Sharing the kinetic energy among the terms of the potential r^(3/2) + 2r² + r⁶

In the continuum in three dimensions, H = −∇² + V(r) (ħ = 1, mass ½), with V(r) = r^(3/2) + 2r² + r⁶. Bound the lowest level E for ℓ = 0, ℓ = 1 and ℓ = 3 by splitting H into three one-term problems. Errors, in brackets, are relative to the kinetic energy.

Bounds are rounded outwards (lower ones down, upper ones up), and the scaled levels ε are rounded down. Errors come from the printed numbers.

Give each term a share x of T = −∇². The lowest level of a sum is at least the sum of the lowest levels, which by scaling are x^(3/7) ε for r^(3/2), √2 √x ε for 2r² and x^(3/4) ε for r⁶. Each ε is the level for coefficients of unit size. It depends on λ, where the centrifugal term is (λ² − ¼)/r². For r², ε = 2 + 2λ. Validated node counts bound ε from below in the other cases. The best shares make ⟨T⟩ equal in the pieces' own ground states. Next, λ²/r² can have its own shares y, so that a piece's kinetic part is proportional to x(−d²/dr² − 1/(4r²)) + yλ²/r², and its own λ is λ√(y/x). The best y make the pieces agree on ⟨1/r²⟩ too. Moments are uncertified, as is a piece's slack, which is its energy in the true state minus its lowest level. Errors are measured from the middle of the true level's interval.

For ℓ = 0, λ = 0.5, and the true level has 6.3458 < E < 6.3459, ⟨T⟩ ≈ 3.79 and ⟨1/r²⟩ ≈ 4.65. With ε = 2.70809, 3 and 4.33859, equal shares give 1.691 + 2.449 + 1.903, or E ≥ 6.04 (8.1%), and ⟨T⟩ ≈ 2.17, 3.67 and 4.28. Shares 0.127, 0.317 and 0.556 give 1.1184 + 2.3887 + 2.7935, or E ≥ 6.300 (1.2%), with ⟨T⟩ ≈ 3.77, 3.77 and 3.77, and ⟨1/r²⟩ ≈ 5.22, 5.02 and 4.28. With both kinds of share:
term | x | y | own λ | ε | level | ⟨1/r²⟩ | share of slack
r^(3/2) | 0.11 | 0.159 | 0.60114 | 2.86958 | 1.1143 | 4.67 | 26%
2r² | 0.29 | 0.368 | 0.56324 | 3.12648 | 2.3811 | 4.66 | 40%
r⁶ | 0.6 | 0.473 | 0.44394 | 4.13272 | 2.8174 | 4.67 | 34%
This sums to E ≥ 6.312 (0.89%), so y removes 26% of the error. The radial function exp(−½(r/b)²) has ⟨H⟩ ≈ 1.5/b² + 1.27846b^(3/2) + 3b² + 13.125b⁶. At b = 0.621 that is 3.8896 + 0.6256 + 1.1569 + 0.7527, so E ≤ 6.425 (2.1%). The radial function exp(−½(r/b)^2.4) has ⟨H⟩ ≈ 1.99517/b² + 1.0519b^(3/2) + 2.29069b² + 4.87972b⁶. At b = 0.724 that is 3.8063 + 0.6480 + 1.2007 + 0.7028, so E ≤ 6.358 (0.32%).

For ℓ = 1, λ = 1.5, and the true level has 11.3055 < E < 11.3056, ⟨T⟩ ≈ 7.08 and ⟨1/r²⟩ ≈ 1.75. With ε = 4.25082, 5 and 8.46549, equal shares give 2.655 + 4.082 + 3.714, or E ≥ 10.45 (12%), and ⟨T⟩ ≈ 3.41, 6.12 and 8.36. Shares 0.0935, 0.251 and 0.6555 give 1.5395 + 3.5426 + 6.1671, or E ≥ 11.249 (0.80%), with ⟨T⟩ ≈ 7.06, 7.06 and 7.06, and ⟨1/r²⟩ ≈ 1.93, 1.88 and 1.68. With both kinds of share:
term | x | y | own λ | ε | level | ⟨1/r²⟩
r^(3/2) | 0.071 | 0.112 | 1.8840 | 4.81763 | 1.5507 | 1.76
2r² | 0.21 | 0.288 | 1.7566 | 5.51324 | 3.5730 | 1.76
r⁶ | 0.719 | 0.6 | 1.3703 | 7.88435 | 6.1562 | 1.76
This sums to E ≥ 11.279 (0.38%), so y removes 53% of the error. The radial function r exp(−½(r/b)^2.5) has ⟨H⟩ ≈ 3.78745/b² + 1.42962b^(3/2) + 3.35298b² + 10.1361b⁶. At b = 0.731 that is 7.0878 + 0.8935 + 1.7917 + 1.5466, so E ≤ 11.320 (0.20%).

For ℓ = 3, λ = 3.5, and the true level has 22.9755 < E < 22.9756, ⟨T⟩ ≈ 15.2 and ⟨1/r²⟩ ≈ 0.912. With ε = 7.10007, 9 and 18.9027, equal shares give 4.43 + 7.35 + 8.29, or E ≥ 20.0 (20%), and ⟨T⟩ ≈ 5.70, 11.0 and 18.7. Shares 0.0602, 0.176 and 0.7638 give 2.12928 + 5.33966 + 15.44396, or E ≥ 22.912 (0.42%), with ⟨T⟩ ≈ 15.2, 15.2 and 15.2, and ⟨1/r²⟩ ≈ 0.976, 0.963 and 0.894. With both kinds of share:
term | x | y | own λ | ε | level | ⟨1/r²⟩
r^(3/2) | 0.038 | 0.0687 | 4.7060 | 8.72436 | 2.14817 | 0.912
2r² | 0.12 | 0.196 | 4.4731 | 10.9461 | 5.36247 | 0.913
r⁶ | 0.842 | 0.7353 | 3.2707 | 17.5762 | 15.44931 | 0.912
This sums to E ≥ 22.959 (0.11%), so y removes 74% of the error. The radial function r³ exp(−½(r/b)^2.6) has ⟨H⟩ ≈ 8.09538/b² + 1.97682b^(3/2) + 5.07024b² + 25.5306b⁶. At b = 0.73 that is 15.1912 + 1.2330 + 2.7019 + 3.8637, so E ≤ 22.990 (0.095%).